Stability against breakup of t d p̄ p̄ μ⁻

Five point charges move in continuous three-dimensional space, with H = Σ pᵢ²/2mᵢ + Σᵢ<ⱼ qᵢqⱼ/rᵢⱼ and ħ = 1. Particles 1 to 5 are t, d, p̄, p̄, μ⁻, with charges +1, +1, −1, −1, −1 and masses 26.58, 17.75, 8.88, 8.88, 1 in muon masses, so that energies are in muonic hartree. Only Coulomb forces act, and nothing decays. E is the bottom of the spectrum, at zero total momentum, with identical particles symmetric in space. Labels such as 13 name groups of particles. Is there a bound state, and by how much?

All bounds are rounded outwards (lower ones down, upper ones up). Percentages come from the printed numbers and, except the first trial function's, are rounded down.

By the HVZ theorem the continuum starts at the lowest breakup into two fragments. A trial energy proves binding only against lower bounds on those. A fragment with no attraction counts as 0, and a pair with attraction −g/r and ν = 1/mᵢ + 1/mⱼ has −g²/(2ν). Triples are bounded below by a verified local energy (Barta) or by their pairs, and quadruples by a splitting into triples or by H₂'s clamped-nuclei curve. Upper bounds come from Gaussians or from their own breakups. Rounded outwards:
13 (t p̄), 14: g = 1, ν = 1/26.58 + 1/8.88, energy [−3.32813, −3.32812]
15 (t μ⁻): g = 1, ν = 1/26.58 + 1, energy [−0.48188, −0.48187]
23 (d p̄), 24: g = 1, ν = 1/17.75 + 1/8.88, energy [−2.95945, −2.95944]
25 (d μ⁻): g = 1, ν = 1/17.75 + 1, energy [−0.47334, −0.47333]
123 (t d p̄), 124: [−3.40692, −3.38465], at least 1.6% below its pair 13
125 (t d μ⁻): [−0.53992, −0.53857], at least 11% below its pair 15
134 (t p̄ p̄): [−3.50088, −3.48020], at least 4.5% below its pair 13
135 (t p̄ μ⁻), 145: [−3.33456, −3.32812], not shown to be below its pair 13
234 (d p̄ p̄): [−3.11460, −3.09294], at least 4.5% below its pair 23
235 (d p̄ μ⁻), 245: [−2.96524, −2.95944], not shown to be below its pair 23
1234 (t d p̄ p̄): [−7.24169, −6.54163]
1235 (t d p̄ μ⁻), 1245: [−4.21863, −3.86525]
1345 (t p̄ p̄ μ⁻): [−3.66084, −3.48020]
2345 (d p̄ p̄ μ⁻): [−3.30422, −3.09294]

The breakups, up to symmetry, are:
fragments | their charges | energy
1234 + 5 | 0, −1 | [−7.24169, −6.54163]
235 + 14 | −1, 0 | [−6.29337, −6.28756]
135 + 24 | −1, 0 | [−6.29401, −6.28756]
134 + 25 | −1, 0 | [−3.97422, −3.95353]
1235 + 4 | 0, −1 | [−4.21863, −3.86525]
234 + 15 | −1, 0 | [−3.59648, −3.57481]
1345 + 2 | −2, +1 | [−3.66084, −3.48020]
123 + 45 | +1, −2 | [−3.40692, −3.38465]
2345 + 1 | −2, +1 | [−3.30422, −3.09294]
125 + 34 | +1, −2 | [−0.53992, −0.53857]
345 + 12 | −3, +2 | 0
The lowest is 1234 + 5.

A first trial function is exp(−Σ aᵢⱼrᵢⱼ²), with a₁₃ = a₁₄ = 5.5, a₁₅ = 0.0018, a₂₃ = a₂₄ = 4.1, a₂₅ = 0.0017 and the rest zero. Its kinetic energy is (3/2)Σaν ≈ (3/2)(2 × 5.5 × 0.1502 + 0.0018 × 1.038 + 2 × 4.1 × 0.1690 + 0.0017 × 1.056) ≈ 4.56. Each ⟨1/r⟩ is √(8/(πΩ)), where Ω is the pair's resistance in a network of conductances aᵢⱼ: Ω₁₂ = 0.2128, Ω₁₃ = Ω₁₄ = 0.1430, Ω₁₅ = 285.8, Ω₂₃ = Ω₂₄ = 0.1740, Ω₂₅ = 285.8, Ω₃₄ = 0.2083, Ω₃₅ = Ω₄₅ = 285.8. The potential energy is 3.459 − 2 × 4.220 − 0.09439 − 2 × 3.826 − 0.09439 + 3.496 + 2 × 0.09439 ≈ −9.14. The total, about −4.58, is 37% short of −7.24169.

Sums of such Gaussians, symmetrized and with every aᵢⱼ locally optimized as a random search adds terms, under a growing cap on their widths, give in ball arithmetic the upper bounds U. Margins are relative, and rounded down.
Gaussians | U | margin below −7.24169 | below −6.54163 (no proof) | seconds
1 | −5.334 | −26.4% | −18.5% | 0.2
4 | −6.216 | −14.2% | −4.98% | 0.8
12 | −6.478 | −10.6% | −0.973% | 2.7
35 | −6.53393 | −9.78% | −0.118% | 5.8
100 | −6.54128 | −9.68% | −0.00536% | 13
300 | −6.54208 | −9.67% | 0.00687% | 53

The best U is 4.5×10⁻⁴ below the fragments' own upper bound, but two upper bounds prove nothing. Binding stays unproved until 1234 + 5 can be shown to lie above −6.54208. A separate splitting of H into triples gives E ≥ −7.980, so the binding energy is at most 1.44.

In the last trial state (⟨1/r⟩ is rounded so as to raise the energy, and ⟨r⟩ is uncertified):
pairs | qᵢqⱼ | ⟨1/r⟩ | ⟨r⟩ | ⟨r⟩ of the pair alone
12 | +1 | 2.9832 | 0.429 | –
13, 14 | −1 | 4.9494 | 0.329 | 0.225
15 | −1 | 0.0087361 | 146 | 1.56
23, 24 | −1 | 4.5090 | 0.350 | 0.253
25 | −1 | 0.0087361 | 146 | 1.58
34 | +1 | 2.8498 | 0.464 | –
35, 45 | +1 | 0.0087362 | 146 | –